Rydberg blockade on a 36-site patch of the triangular lattice, at detuning Δ = 0.5

36 atoms sit on a triangular grid of spacing 1 (dots are empty):
 .   1   2   .   .   .
   .   3   4   5   6   .
 .   7   8   9  10   .
  11  12  13  14  15  16
17  18  19  20   .   .
  21  22  23  24  25  26
 .  27  28  29  30   .
   .  31  32  33  34   .
 .  35  36   .   .   .
A radius of 1.3 blockades 77 pairs. No such pair may be doubly excited. In units of half the Rabi frequency, H = −Σ σˣᵢ − Δk on the allowed configurations, where k counts excited atoms and Δ = 0.5. Bound the lowest energy E₀.

Bounds, including those on Hψ/ψ, ⟨k⟩ and the cliques' levels, are rounded outwards (lower ones down, upper ones up). Widths come from the printed bounds.

Keeping the blockade only inside the cliques {1,2,3}, {4,8,9}, {5,6}, {7,11,12}, {10,14,15}, {13,19,20}, {16}, {17,18,21}, {22,27,28}, {23,24,29}, {25,26}, {30,33,34}, {31,35,36}, {32} enlarges the space, which can only lower the energy. Each clique is then a superatom whose drive grows as √size, with lowest level −(0.5 + √(0.25 + 4×3))/2 = −2, −(0.5 + √(0.25 + 4×2))/2 > −1.687 and −(0.5 + √(0.25 + 4×1))/2 > −1.281, so E₀ ≥ −10×2 − 2×1.687 − 2×1.281 = −25.936. Keeping it inside the larger parts {1…18} and {19…36}, with 1566 and 1524 states, certified diagonalization gives E₀ ≥ −10.794 − 10.724 = −21.518.

Off-diagonal elements are ≤ 0, so E₀ ≥ min Hψ/ψ for any ψ > 0 (Barta). The N(k) configurations with k excitations leave at most F(k) atoms free to be excited. Take ψ = 0.71ᵏ. Then Hψ/ψ (last column) is lowest for an excited set that leaves the most free:
k | N | F | −k/0.71 − 0.5k − 0.71F ≥
0 | 1 | 36 | −25.56
1 | 36 | 34 | −26.05
2 | 553 | 32 | −26.54
3 | 4775 | 29 | −26.32
4 | 25,714 | 26 | −26.1
5 | 90,619 | 23 | −25.88
6 | 213,406 | 20 | −25.66
7 | 336,888 | 17 | −25.43
8 | 352,090 | 14 | −25.21
9 | 236,443 | 11 | −24.99
10 | 96,790 | 9 | −25.48
11 | 22,212 | 6 | −25.26
12 | 2521 | 3 | −25.04
13 | 115 | 1 | −25.52
14 | 1 | 0 | −26.72
So this ψ gives E₀ ≥ −26.72. From above, ψ = 0.65ᵏ weights the rows by N×0.4225ᵏ, mostly k = 2 (2.0%), k = 3 (7.2%), k = 4 (16.3%), k = 5 (24.3%), k = 6 (24.2%), k = 7 (16.1%), k = 8 (7.1%) and k = 9 (2.0%). The unrounded weights give ⟨k⟩ ≥ 5.500, so E₀ ≤ −(0.5 + 2/0.65)⟨k⟩ ≤ −19.67.

Now let ψ be any function of k. Barta gives E₀ ≥ −25.41 if every ratio r(k) = ψ(k+1)/ψ(k) has F(k)r(k) ≤ 25.41 − 0.5k − k/r(k−1). Rounding each down:
  r(0) = 25.41/36 → 0.7058
  r(1) = (25.41 − 0.5 − 1/0.7058)/34 → 0.6909
  r(2) = (25.41 − 1 − 2/0.6909)/32 → 0.6723
  r(3) = (25.41 − 1.5 − 3/0.6723)/29 → 0.6706
  r(4) = (25.41 − 2 − 4/0.6706)/26 → 0.6709
  r(5) = (25.41 − 2.5 − 5/0.6709)/23 → 0.672
  r(6) = (25.41 − 3 − 6/0.672)/20 → 0.674
  r(7) = (25.41 − 3.5 − 7/0.674)/17 → 0.6778
  r(8) = (25.41 − 4 − 8/0.6778)/14 → 0.6862
  r(9) = (25.41 − 4.5 − 9/0.6862)/11 → 0.7085
  r(10) = (25.41 − 5 − 10/0.7085)/9 → 0.6995
  r(11) = (25.41 − 5.5 − 11/0.6995)/6 → 0.6974
  r(12) = (25.41 − 6 − 12/0.6974)/3 → 0.7344
  r(13) = (25.41 − 6.5 − 13/0.7344)/1 → 1.2084
and finally 25.41 − 7 − 14/1.2084 ≈ 6.8 ≥ 0. This is a tridiagonal eigenproblem with squared off-diagonals (k+1)F(k) = 36, 68, 96, 116, 130, 138, 140, 136, 126, 110, 99, 72, 39, 14. Rayleigh's upper bound replaces F(k) by its mean (k+1)N(k+1)/N(k), giving 36, 61.4, 77.7, 86.2, 88.1, 84.8, 77.4, 66.9, 54.4, 40.9, 27.8, 16.3, 7.71, 1.70.

Barta's and Rayleigh's bounds, each optimized separately, with parameters counted after symmetry and widths relative to the 12.7 that driving provably gains below −7:
  ψ(k), from the two tridiagonal eigenvalues (14 parameters): [−25.41, −19.70], 45%
The larger parts do better from below, and narrow that to [−21.518, −19.70], 14%.

Elsewhere ψ(k) gives [−8.03, −7.19] at Δ = −4, [−21.97, −17.15] at Δ = 0, [−38.65, −30.89] at Δ = 2 and [−280.71, −280.08] at Δ = 20. For large Δ the ends approach −14Δ − 14/Δ and −14Δ − 1.70/Δ.